Barta bounds for the 1sσ level of FH⁹⁺ at R = 0.3

An electron in ℝ³ has H = −½Δ − 9/r_A − 1/r_B in atomic units, with A and B fixed 0.3 apart. With ξ = (r_A+r_B)/0.3 and η = (r_B−r_A)/0.3, 1sσ is f(ξ)g(η), where f has no node and g has no node. We enclose its energy E without any integral.

Bounds are rounded outwards (lower ones down, upper ones up). Gaps come from the printed bounds.

The atomic ψ = exp(−9r_A) has Hψ/ψ = −81/2 − 1/r_B, which has no floor. With both cusps, exp(−9r_A − r_B) has Hψ/ψ = −41 − 9cos θ, where AB subtends θ at the electron, so −50 ≤ E ≤ −32.

For E = −(200/9)p², 2r_Ar_B(H−E) acts on fg as the sum of
X = −(ξ²−1)∂² − 2ξ∂ + p²(ξ²−1) − 3ξ and Y = −(1−η²)∂² + 2η∂ + p²(1−η²) − 2.4η.
X's lowest eigenvalue α and Y's lowest β grow with p and cancel at 1sσ, so α + β ≥ 0 at some p proves E ≥ −(200/9)p². By Barta's inequality they lie within the ranges of Xf/f and Yg/g for positive trial functions.

From below, take p = 1.42, t = (ξ−1)/(ξ+1) in [0,1), and f = (ξ+1)^(0.06) e^(−1.42ξ). Then Xf/f has the term (2.84×1.06 − 3)ξ ≥ 0.0104, and the rest is −0.230 − 0.004t, which runs from −0.230 at t = 0 to −0.234 at 1. Adding the ξ term's 0.0104, α ≥ −0.23.
Put g = exp(∫v dη) with v = 1.21 + 0.13η. Then Yg/g = 2.016 − 2.4η − 2.016η² − (1−η²)(1.594 + 0.315η + 0.017η²) + 2η(1.21 + 0.13η)
= 0.422 − 0.295η − 0.179η² + 0.315η³ + 0.017η⁴,
whose turning and end values are 0.240 at η = −1, 0.492 at −0.40, 0.239 at 0.75 and 0.280 at 1. So β ≥ 0.23, α + β ≥ 0, and E ≥ −(200/9)(1.42)² ≥ −44.81. Here and below, coefficients are shown rounded, but each step and value uses the exact ones.

From above, take p = 1.4, and f = (ξ+1)^(0.07) e^(−1.4ξ). Then Xf/f has the term (2.8×1.07 − 3)ξ ≤ −0.004, and the rest is −0.266 − 0.0049t, which runs from −0.2660 at t = 0 to −0.2709 at 1. Adding the ξ term's −0.004, α ≤ −0.270.
Put g = exp(∫v dη) with v = 1.29 + 0.04η. Then Yg/g = 1.96 − 2.4η − 1.96η² − (1−η²)(1.7041 + 0.1032η + 0.0016η²) + 2η(1.29 + 0.04η)
= 0.2559 + 0.0768η − 0.1775η² + 0.1032η³ + 0.0016η⁴,
whose turning and end values are −0.1000 at η = −1, 0.2658 at 0.29, 0.2571 at 0.84 and 0.2600 at 1. So β ≤ 0.266, α + β ≤ −0.004, and E ≤ −(200/9)(1.4)² ≤ −43.55.

At p = 1.42, β's floor 0.23 becomes −2.14 without the coefficient 1.21 and −0.02 without the coefficient 0.13. Without (ξ+1)^(0.06), Xf/f would fall like −0.16ξ and give no bound.

Tuning p and the polynomials in the two exponents, of the listed degrees in t and η, gives these bounds on E. It starts from a fit to the finite-difference results below. The slack is how far the floors lie under α and β at the true p.
degrees | lower | upper | gap/(−E) | slack under α, β | time
0, 0 | −148 | −13 | 308% | 0.004, 3 | 4 ms
0, 1 | −50.1 | −43.4 | 15% | 0.004, 0.3 | 40 ms
1, 2 | −44.46 | −43.69 | 1.8% | 6×10⁻⁵, 0.04 | 90 ms
1, 3 | −43.94 | −43.77 | 0.39% | 6×10⁻⁵, 0.008 | 70 ms
2, 4 | −43.832 | −43.803 | 0.066% | 1×10⁻⁶, 0.001 | 80 ms
3, 6 | −43.81423 | −43.81399 | 0.00055% | <10⁻⁶, 7×10⁻⁶ | 90 ms
4, 8 | −43.814139 | −43.814097 | 9.6×10⁻⁵% | <10⁻⁶, 1×10⁻⁶ | 0.1 s

Finite differences, uncertified, give E ≈ −43.8141 and α = −β ≈ −0.2606. At degree 2, the best Yg/g touches its floor at −1.00 (weight 0.12) and 0.73 (weight 0.88), the weights being the Lagrange multipliers of the search for the highest floor. As a distribution these have ⟨η⟩ = 0.52 and ⟨η²⟩ = 0.59, against the true 0.62 and 0.52.